The 5dσ level of NH⁷⁺ at R = 4 bohr

An electron in ℝ³ has H = −½Δ − 7/r_A − 1/r_B in atomic units, with A and B fixed 4 apart. In ξ = (r_A+r_B)/4 and η = (r_B−r_A)/4, 5dσ has axial angular momentum m = 0, 2 nodes in ξ and 2 nodes in η. We enclose the 5dσ eigenvalue E.

Bounds are rounded outwards (lower ones down, upper ones up). Gaps and percentages come from the printed numbers, unless stated otherwise.

At R = 0 the level is the 5d state of charge 8, at −32/25. 3sσ, 4pσ and 5dσ never cross, so at large R they end at −49/18 (n = 3 on A), −49/32 (n = 4 on A) and −49/50 (n = 5 on A), 5dσ with parabolic numbers n₁ = 2, n₂ = 2.

With E = −(1/8)p², 2r_Ar_B(H−E) splits into
X = −∂(ξ²−1)∂ + p²(ξ²−1) − 32ξ on ξ > 1 and Y = −∂(1−η²)∂ + p²(1−η²) − 24η on |η| < 1.
Let α be X's third eigenvalue, and β Y's third. Both grow with p, and they cancel at the p of 5dσ. So any p and λ with α ≥ λ ≥ −β prove E ≥ −(1/8)p², and the reverse inequalities prove the reverse.

For a lower bound take p = 3.1 and λ = −13.3, and put ν = 32/2p = 160/31 and x = 6.2(ξ−1). Expand in Laguerre functions, f = e^(−x/2) Σ cₖLₖ(x). X is the diagonal 12.4(k+1/2) − ν(ν−1) − 32, plus D†D with D = x d/dx + x/2 − 129/31. D†D is a sum of squares that link neighbouring k. Dropping the squares that reach k ≥ 4 can only lower X + 13.3. It leaves a diagonal tail ≥ 15.6 and this form, exact in the proof and rounded here:
−33.98c₀² − 21.58c₁² − 9.178c₂² + 3.222c₃² + (4.161c₀ + c₁)² + (3.161c₁ + 2c₂)² + (2.161c₂ + 3c₃)².
Gaussian elimination, here and below on the exact form, gives the pivots −16.7 (c₀), −9.54 (c₁), 3.68 (c₂), 0.804 (c₃). Each negative one counts an eigenvalue under λ, and with 2 negative pivots, α ≥ −13.3.

On series Σ (2l+1)uₗPₗ(η) of Legendre polynomials, Y − 13.3 has the form Σ [(2l+1)(l²+l−37.3)uₗ² + 24(l+1)(uₗ−uₗ₊₁)² + 9.61(l+1)(l+2)(uₗ−uₗ₊₂)²/(2l+3)]. Dropping the squares that reach l ≥ 8 leaves a tail ≥ 34.7 and this symmetric 8×8 band matrix:
l | diagonal | to l+1 | to l+2 | pivot
0 | −6.893 | −24 | −6.407 | −6.89
1 | −22.37 | −48 | −11.53 | 61.2
2 | −13.62 | −72 | −16.47 | −18.5
3 | 23.79 | −96 | −21.36 | 342
4 | 103.0 | −120 | −26.21 | 115
5 | 236.1 | −144 | −31.05 | 106
6 | 399.3 | −168 | – | 117
7 | 479.5 | – | – | 63.5
With 2 negative pivots, β ≥ 13.3 and E ≥ −(1/8)(3.1)² ≥ −1.202.

For an upper bound keep every square, but set the coefficients with k ≥ 4 or l ≥ 8 to zero, which can only raise α and β. At p = 3.06, λ = −13.6 and ν = 800/153, X + 13.6 gives
−34.39c₀² − 22.15c₁² − 9.911c₂² + 2.329c₃² + (4.229c₀ + c₁)² + (3.229c₁ + 2c₂)² + (2.229c₂ + 3c₃)² + (1.229c₃)²,
with pivots −16.5 (c₀), −9.64 (c₁), 3.38 (c₂), −0.386 (c₃), so α < −13.6. Y − 13.6 gives Σ [(2l+1)(l²+l−37.6)uₗ² + 24(l+1)(uₗ−uₗ₊₁)² + 9.3636(l+1)(l+2)(uₗ−uₗ₊₂)²/(2l+3)]:
l | diagonal | to l+1 | to l+2 | pivot
0 | −7.358 | −24 | −6.242 | −7.36
1 | −23.56 | −48 | −11.24 | 54.7
2 | −15.71 | −72 | −16.05 | −24.4
3 | 20.84 | −96 | −20.81 | 266
4 | 99.19 | −120 | −25.54 | 102
5 | 231.5 | −144 | −30.25 | 80.6
6 | 429.7 | −168 | – | 43.9
7 | 705.9 | – | – | −547
With 3 negative pivots, β < 13.6 and E < −1.170.

Keeping N Laguerre and L Legendre terms, and tuning p, gives these bounds on E. The spreads are the distances between the two bounds on α, and on β, at the true p.
N | L | α spread | β spread | lower | upper | gap/(−E) | time
0 | 0 | – | – | −3.85 | none | – | 8 ms
4 | 4 | 0.2 | 23 | −1.86 | −0.94 | 78% | 10 ms
4 | 6 | 0.2 | 4 | −1.28 | −1.13 | 13% | 10 ms
4 | 8 | 0.2 | 0.3 | −1.194 | −1.176 | 1.5% | 10 ms
5 | 10 | 0.0002 | 0.002 | −1.181476 | −1.181387 | 0.0075% | 10 ms
5 | 12 | 0.0002 | 6×10⁻⁶ | −1.1813999 | −1.1813940 | 0.00050% | 10 ms
6 | 12 | 9×10⁻⁷ | 6×10⁻⁶ | −1.18139694 | −1.18139670 | 2.0×10⁻⁵% | 8 ms
8 | 14 | 6×10⁻¹⁰ | 6×10⁻⁹ | −1.18139672416 | −1.18139672394 | 1.9×10⁻⁸% | 10 ms
The first row, with no squares, solves 10p + 16/p − 256/p² = 50. With long cuts but one whole group of squares omitted, the bound is −2.32 without 24(1−η) (96% too low), −1.51 without p²(1−η²) (28% too low) and −1.46 without D†D (24% too low).

Uncertified, the eigenfunctions of X and Y for 5dσ have ⟨ξ⟩ = 1.835, ⟨ξ²⟩ = 3.965, ⟨η⟩ = 0.285 and ⟨η²⟩ = 0.272. So ⟨1/r_A⟩ = (1/2)(1.835 + 0.285)/(3.965 − 0.272) = 0.287, ⟨1/r_B⟩ = (1/2)(1.835 − 0.285)/(3.965 − 0.272) = 0.210. Their unrounded values give ⟨−½Δ⟩ = 1.04 and, by the virial theorem, dE/dR = 0.036.

Stretching NH⁷⁺ in 5dσ, cuts that reach a gap of 0.01% before rounding give:
R | p | N | L | E
2 | 1.6 | 5 | 8 | [−1.2924, −1.2922]
4 | 3.1 | 5 | 10 | [−1.1815, −1.1813]
6 | 4.5 | 5 | 12 | [−1.1280, −1.1278]
10 | 7.3 | 5 | 15 | [−1.0751, −1.0750]
15 | 11 | 5 | 17 | [−1.0452, −1.0450]
30 | 21 | 5 | 23 | [−1.0132, −1.0131]
At R = 2 the level is below both its limits, so neither −32/25 nor −49/50 bounds it from below.